Ranking 5 shapes of H₅⁴⁺

Shape I: Sites 1–5 are fixed at (0,0,0), (0,0,1), (0,1,1), (1,0,0) and (1,1,1), in units of 1.1.
Shape II: Sites 1–5 are fixed in the xy plane at (0,0), (1,1), (2,0), (3,1) and (5,1), with x in units of 0.55 and y in units of 0.55√3.
Shape III: Sites 1–5 are fixed at (0,0,1), (0,1,0), (1,0,0), (1,1,1) and (2,2,1), in units of 1.1/√2.
Shape IV: Sites 1–5 are fixed at (0,1,2), (1,0,1), (2,1,0), (3,2,1) and (4,3,2), in units of 1.1/√3.
Shape V: Sites 1–5 are fixed at (0,1,0), (1,0,1), (2,1,0), (2,3,2) and (3,2,1), in units of 1.1/√3.
Each site holds a proton. An electron in ℝ³ has H = −½Δ − Σ Zᵢ/rᵢ in atomic units, Zᵢ being the 5 charges and rᵢ its distances to them. How do I, II, III, IV and V rank by the ground energy E, and by E + U with the nuclear repulsion U?

Bounds are rounded outwards (lower ones down, upper ones up). Differences and the percentage come from the printed bounds.

First, each one's point group, its repulsion, and the upper bound from an atomic orbital exp(−Zᵢrᵢ) on the best site:
I (Cs): U = 4/1.1 + 4/√2.42 + 2/√3.63 is in [7.2573, 7.2574]. Site 2 feels the potential 2/1.1 + 2/1.56 ≈ 3.10, and gives E ≤ −3.03.
II (Cs): U = 6/1.1 + 2/√3.63 + 1/2.2 + 1/√8.47 is in [7.3024, 7.3025]. Site 3 feels the potential 3/1.1 + 1/1.91 ≈ 3.25, and gives E ≤ −3.08.
III (Cs): U = 7/1.1 + 2/√3.63 + 1/2.2 is in [7.8679, 7.8680]. Site 4 feels the potential 4/1.1 ≈ 3.64, and gives E ≤ −3.29.
IV (C₁): U = 4/1.1 + 2/√(9.68/3) + 1/√(13.31/3) + 1/2.2 + 1/√(22.99/3) + 1/√(24.2/3) is in [6.3923, 6.3924]. Site 4 feels the potential 2/1.1 + 1/1.80 + 1/2.11 ≈ 2.85, and gives E ≤ −2.86.
V (C₁): U = 4/1.1 + 1/√(4.84/3) + 2/√(9.68/3) + 2/√(13.31/3) + 1/2.2 is in [6.9411, 6.9412]. Site 3 feels the potential 2/1.1 + 1/1.27 + 1/1.80 ≈ 3.16, and gives E ≤ −3.05.

By Lieb's monotonicity theorem, E can't fall if none of the 10 distances shrinks.
E(I) ≤ E(IV): sending I's sites 1–5 to IV's 2, 3, 4, 1, 5 stretches R₁₃ from 1.56 to 1.80, R₁₅ from 1.91 to 2.77, R₂₄ from 1.56 to 1.80, R₂₅ from 1.56 to 2.2, R₃₄ from 1.91 to 2.11 and R₄₅ from 1.56 to 2.84.
E(III) ≤ E(II): going from one to the other stretches R₁₄ from 1.1 to 1.91, R₁₅ from 2.2 to 2.91 and R₂₅ from 1.91 to 2.2.
E(III) ≤ E(IV): going from one to the other stretches R₁₃ from 1.1 to 1.80, R₁₄ from 1.1 to 2.11, R₁₅ from 2.2 to 2.84, R₂₄ from 1.1 to 1.80, R₂₅ from 1.91 to 2.77 and R₃₅ from 1.91 to 2.2.
E(V) ≤ E(IV): sending V's sites 1–5 to IV's 1, 2, 3, 5, 4 stretches R₁₃ from 1.27 to 1.80, R₁₄ from 2.2 to 2.84, R₂₄ from 2.11 to 2.77 and R₃₄ from 1.80 to 2.2.

Write E = −k²/2. Relative to −½Δ + k²/2, each k/rᵢ has the eigenvalue 1/n on the nth shell of Sturmians (hydrogen orbitals with exponent k) about its site. Raising these to 1/(N+1) past shell N can only strengthen the attraction, and dropping them only weaken it, so finite matrices enclose E (Birman–Schwinger). The table has these enclosures, and how many of the 10 pairs they order.
N | I | II | III | IV | V | by E | by E+U | time
2 | [−3.97, −3.08] | [−4.06, −3.05] | [−4.26, −3.37] | [−3.73, −2.60] | [−3.89, −2.89] | 0 | 0 | 0.1 s
4 | [−3.832, −3.775] | [−3.86, −3.74] | [−4.113, −4.039] | [−3.46, −3.31] | [−3.690, −3.608] | 9 | 9 | 0.2 s
6 | [−3.820, −3.803] | [−3.838, −3.814] | [−4.101, −4.083] | [−3.430, −3.401] | [−3.675, −3.655] | 9 | 10 | 0.5 s
9 | [−3.8156, −3.8098] | [−3.8331, −3.8261] | [−4.0968, −4.0911] | [−3.4238, −3.4156] | [−3.6702, −3.6637] | 10 | 10 | 4.4 s

With the best bounds above, the differences in E are II − III in [0.258, 0.271], I − II in [0.010, 0.024], V − I in [0.139, 0.152] and IV − V in [0.239, 0.255]. So III < II < I < V < IV. The widest enclosure is 1.2% of the least difference between III and IV, 0.6673. The single orbitals wrongly put V below I. The differences in E + U are V − IV in [0.294, 0.309], I − V in [0.164, 0.177], II − I in [0.021, 0.035] and III − II in [0.294, 0.308]. So IV < V < I < II < III.